Building the Kantorovich potential of four electrons on 9 sites of a honeycomb lattice

A finite lattice model has four electrons, at most one per site. Along two unit vectors at 60°, the sites are A (1,0), B (3,0), C (1,1), D (2,1), E (0,2), F (2,2), G (3,2), H (0,3), J (1,3):

  A   B
   C D
  E   F G
   H J

The Coulomb pair energy 60/r is rounded to w = 60, 35, 30, 23, 20, 17 at squared distances r² = 1, 3, 4, 7, 9, 12. The mean occupations are ρ = A 0.2, B 0.2, C 0.2, D 0.4, E 0.4, F 0.8, G 0.4, H 0.8, J 0.6. A plan is a mixture of configurations (lists of occupied sites) with these means, and V is the least mean repulsion of any plan. No quantum state with these occupations has less.

The pair energies are
   B  C  D  E  F  G  H  J
A 30 60 35 35 23 17 23 20
B    35 60 23 35 30 20 23
C       60 60 35 23 35 30
D          35 60 35 30 35
E             30 20 60 35
F                60 35 60
G                   23 35
H                      60

Given any potential u on the sites, call a configuration's repulsion minus its sum of u its net energy. If c is the lowest of the 126 net energies, averaging gives V ≥ c + Σ u_i ρ_i. Start from u = 0. The lowest configuration is ABGH, so V ≥ c = 30 + 17 + 23 + 30 + 20 + 23 = 143.

If every lowest configuration has at most k electrons in a set S, but ρ(S) > k, raising u on S by δ gains δ(ρ(S) − k), until a fuller configuration ties. Each step scans many sets for an S with a large gain. It lists the configurations that are lowest, then one that ties with them soonest and its present net energy. A site written twice counts double, and is raised by 2δ.
1. S = CDEFHJ has ρ = 3.2 but gets 1 from ABGH. AEGJ has 2 there, at 162, so δ = 19. Now u = (0, 0, 19, 19, 19, 19, 0, 19, 19), c = 124, V ≥ 184.8.
2. S = CDEFHJ has ρ = 3.2 but gets at most 2 from ABGH, AEGJ. ADEJ has 3 there, at 195 − 19 − 19 − 19 = 138, so δ = 14. Now u = (0, 0, 33, 33, 33, 33, 0, 33, 33), c = 96, V ≥ 201.6.
3. S = FGHJ has ρ = 2.6 but gets at most 2 from ADEJ, AEGJ, BCFH, DEGJ. CGHJ has 3 there, at 206 − 33 − 33 − 33 = 107, so δ = 11. Now u = (0, 0, 33, 33, 33, 44, 11, 44, 44), c = 74, V ≥ 208.2.
4. S = DFHJ has ρ = 2.6 but gets at most 2 from AEGJ, BCFH, CGHJ, DEGJ. ADHJ has 3 there, at 203 − 33 − 44 − 44 = 82, so δ = 8. Now u = (0, 0, 33, 41, 33, 52, 11, 52, 52), c = 58, V ≥ 213.
5. S = EFHJ has ρ = 2.6 but gets 2 from ADHJ, BCFH, CGHJ, DEGJ. AFHJ has 3 there, at 221 − 52 − 52 − 52 = 65, so δ = 7. Now u = (0, 0, 33, 41, 40, 59, 11, 59, 59), c = 44, V ≥ 217.2.
6. S = DFGH has ρ = 2.4 but gets 2 from ADHJ, AFHJ, BCFH, CGHJ, DEGJ. ADFH has 3 there, at 206 − 41 − 59 − 59 = 47, so δ = 3. Now u = (0, 0, 33, 44, 40, 62, 14, 62, 59), c = 38, V ≥ 218.4.
7. S = FG has ρ = 1.2 but gets at most 1 from ADFH, ADHJ, AFHJ, BCFH, CGHJ, DEGJ. CFGH has 2 there, at 211 − 33 − 62 − 14 − 62 = 40, so δ = 2. Now u = (0, 0, 33, 44, 40, 64, 16, 62, 59), c = 36, V ≥ 218.8.
8. S = EF has ρ = 1.2 but gets at most 1 from ADFH, AFHJ, BCFH, CFGH, CGHJ, DEGJ. BEFH has 2 there, at 203 − 40 − 64 − 62 = 37, so δ = 1. Now u = (0, 0, 33, 44, 41, 65, 16, 62, 59), c = 35, V ≥ 219.
9. S = BDFGHJ has ρ = 3.2 but gets 3 from ADFH, AFHJ, BCFH, BEFH, CFGH, DEGJ. DGHJ has 4 there, at 218 − 44 − 16 − 62 − 59 = 37, so δ = 2. Now u = (0, 2, 33, 46, 41, 67, 18, 64, 61), c = 29, V ≥ 219.4.
10. S = CDEFHJ has ρ = 3.2 but gets 3 from ADFH, AFHJ, BCFH, BEFH, CFGH, DEGJ, DGHJ. CFHJ has 4 there, at 255 − 33 − 67 − 64 − 61 = 30, so δ = 1. Now u = (0, 2, 34, 47, 42, 68, 18, 65, 62), c = 26, V ≥ 219.6.
11. S = BDFFGJ has ρ = 3.2 but gets 3 from ADFH, AFHJ, BCFH, BEFH, CFGH, CFHJ, DEGJ, DGHJ. BEFJ has 4 there, at 206 − 2 − 42 − 68 − 62 = 32, so δ = 6. Now u = (0, 8, 34, 53, 42, 80, 24, 65, 68), c = 8, V ≥ 220.8.
12. S = DEFFGHJ has ρ = 4.2 but gets at most 4 from ADFH, AFHJ, BCFH, BEFH, BEFJ, CFGH, CFHJ, DEGJ, DGHJ. DEFH has 5 there, at 250 − 53 − 42 − 80 − 65 = 10, so δ = 2. Now u = (0, 8, 34, 55, 44, 84, 26, 67, 70), c = 0, V ≥ 221.2.

The lowest configurations can now be mixed into ρ, and such a plan attains the bound:
probability | configuration | repulsion | sum of u
0.2 | AFHJ | 23 + 23 + 20 + 35 + 60 + 60 = 221 | 221
0.2 | BEFJ | 23 + 35 + 23 + 30 + 35 + 60 = 206 | 206
0.2 | CFGH | 35 + 23 + 35 + 60 + 35 + 23 = 211 | 211
0.2 | DEFH | 35 + 60 + 30 + 30 + 60 + 35 = 250 | 250
0.2 | DGHJ | 35 + 30 + 35 + 23 + 35 + 60 = 218 | 218
Hence V = 0.2·221 + 0.2·206 + 0.2·211 + 0.2·250 + 0.2·218 = 221.2, which is 51.12 below the mean field, Σ_{i<j} w_ij ρ_i ρ_j = 272.32. Relative to that 51.12, the gap was 153% initially, 25% after step 3, 5.5% after step 6, 3.5% after step 9 and 0.78% after step 11.

An error in the potential leaves the bound valid, at this price:
change | a lowest configuration | change in c | change in Σ u_i ρ_i | loss
u_F + 5 | ADFH | −5 | 4 | 1
u_F − 5 | DEGJ | 0 | −4 | 4
u_J + 5 | AFHJ | −5 | 3 | 2
u_J − 5 | ADFH | 0 | −3 | 3
u_E + 5 | BEFH | −5 | 2 | 3
u_E − 5 | ADFH | 0 | −2 | 2
u_A + 5 | ADFH | −5 | 1 | 4
u_A − 5 | BEFH | 0 | −1 | 1